Solvable potentials from below for a sextic potential in four dimensions

A particle in four dimensions has H = −∇² + V with V = 9r⁶ − 2r⁴ + r²/4 (ħ²/2m = 1). E₀ < E₁ < … are its levels with angular momentum ℓ = 2. Bound the first levels from below, each by its own solvable potential, and enclose the spacing E₁ − E₀.

Bounds are rounded outwards (lower ones down, upper ones up). Percentages and bounds on E₁ − E₀ come from the rounded numbers as printed.

Writing ψ = r²Yf(r), with Y a spherical harmonic, makes f a radial function in 8 dimensions, with ∇²f = f″ + 7f′/r and weight r⁷.

By the min–max principle, V ≥ V₀ + C everywhere puts each level at least C above the matching level of V₀. The best V₀ can differ for each n.

Level n = 0. The harmonic potential V₀ = 16r² has levels eₙ = 4(4n + 8). Since
  V − V₀ + 28/3 = 9r⁶ − 2r⁴ − 63r²/4 + 28/3 = (r² − 5/6)²(9r² + 12) + (r² − 1)² ≥ 0
min–max gives E₀ ≥ 32 − 28/3 = 68/3.

Level n = 1. The harmonic potential V₀ = 25r² has levels eₙ = 5(4n + 8). Since
  V − V₀ + 143/8 = 9r⁶ − 2r⁴ − 99r²/4 + 143/8 = (r² − 1)²(9r² + 79/8) + (49/8)(r² − 8/7)² ≥ 0
min–max gives E₁ ≥ 60 − 143/8 = 337/8.

Level n = 2. The harmonic potential V₀ = 36r² has levels eₙ = 6(4n + 8). Since
  V − V₀ + 61/2 = 9r⁶ − 2r⁴ − 143r²/4 + 61/2 = 9r²(r² − 4/3)² + 22(r² − 207/176)² + 95/1408 ≥ 0
min–max gives E₂ ≥ 96 − 61/2 = 131/2.

Upper bounds. The eigenvalues of H on any two-dimensional subspace, its Ritz values, lie above E₀ and E₁ in turn. Take φ = r e^(−7r²/2) and the orthogonal χ = (r² − 5/7)φ. Matrix elements are taken as (g, Hh) = ∫(g′h′ + Vgh). Averaging over the normalized φ², ⟨rⁿ⁺²⟩/⟨rⁿ⟩ = (n + 10)/14, so ⟨1/r²⟩ = 7/4, ⟨r²⟩ = 5/7, ⟨r⁴⟩ = 30/49, ⟨r⁶⟩ = 30/49, ⟨r⁸⟩ = 240/343 and ⟨r¹⁰⟩ = 2160/2401. Then
  (φ, Hφ) = ⟨9r⁶ − 2r⁴ + 197r²/4 − 14 + 1/r²⟩ = 270/49 − 60/49 + 985/28 − 14 + 7/4 = 381/14
  (φ, Hχ) = ⟨9r⁸ − 59r⁶/7 + 1419r⁴/28 − 1769r²/28 + 13 − 5/(7r²)⟩ = 2160/343 − 1770/343 + 21285/686 − 8845/196 + 13 − 5/4 = −416/343
  (χ, Hχ) = ⟨9r¹⁰ − 104r⁸/7 + 11113r⁶/196 − 11111r⁴/98 + 14529r²/196 − 80/7 + 25/(49r²)⟩ = 19440/2401 − 24960/2401 + 166695/4802 − 166665/2401 + 72645/1372 − 80/7 + 25/28 = 12995/2401
  ‖χ‖² = ⟨r⁴ − 10r²/7 + 25/49⟩ = 30/49 − 50/49 + 25/49 = 5/49
The Ritz values solve (E − 381/14)(E − 2599/49) = 173056/12005, so E₀ ≤ 7865/196 − √((2531/196)² + 173056/12005) < 26.7 and E₁ ≤ 7865/196 + √((2531/196)² + 173056/12005) < 53.6.

So 22.6 ≤ E₀ ≤ 26.7 and 42.1 ≤ E₁ ≤ 53.6, which gives 15.4 ≤ E₁ − E₀ ≤ 31.0. Numerically (not certified) the levels are 26.49, 52.86 and 83.70, so the lower bounds 22.6, 42.1 and 65.5 miss by 15%, 41% and 69% of the first spacing.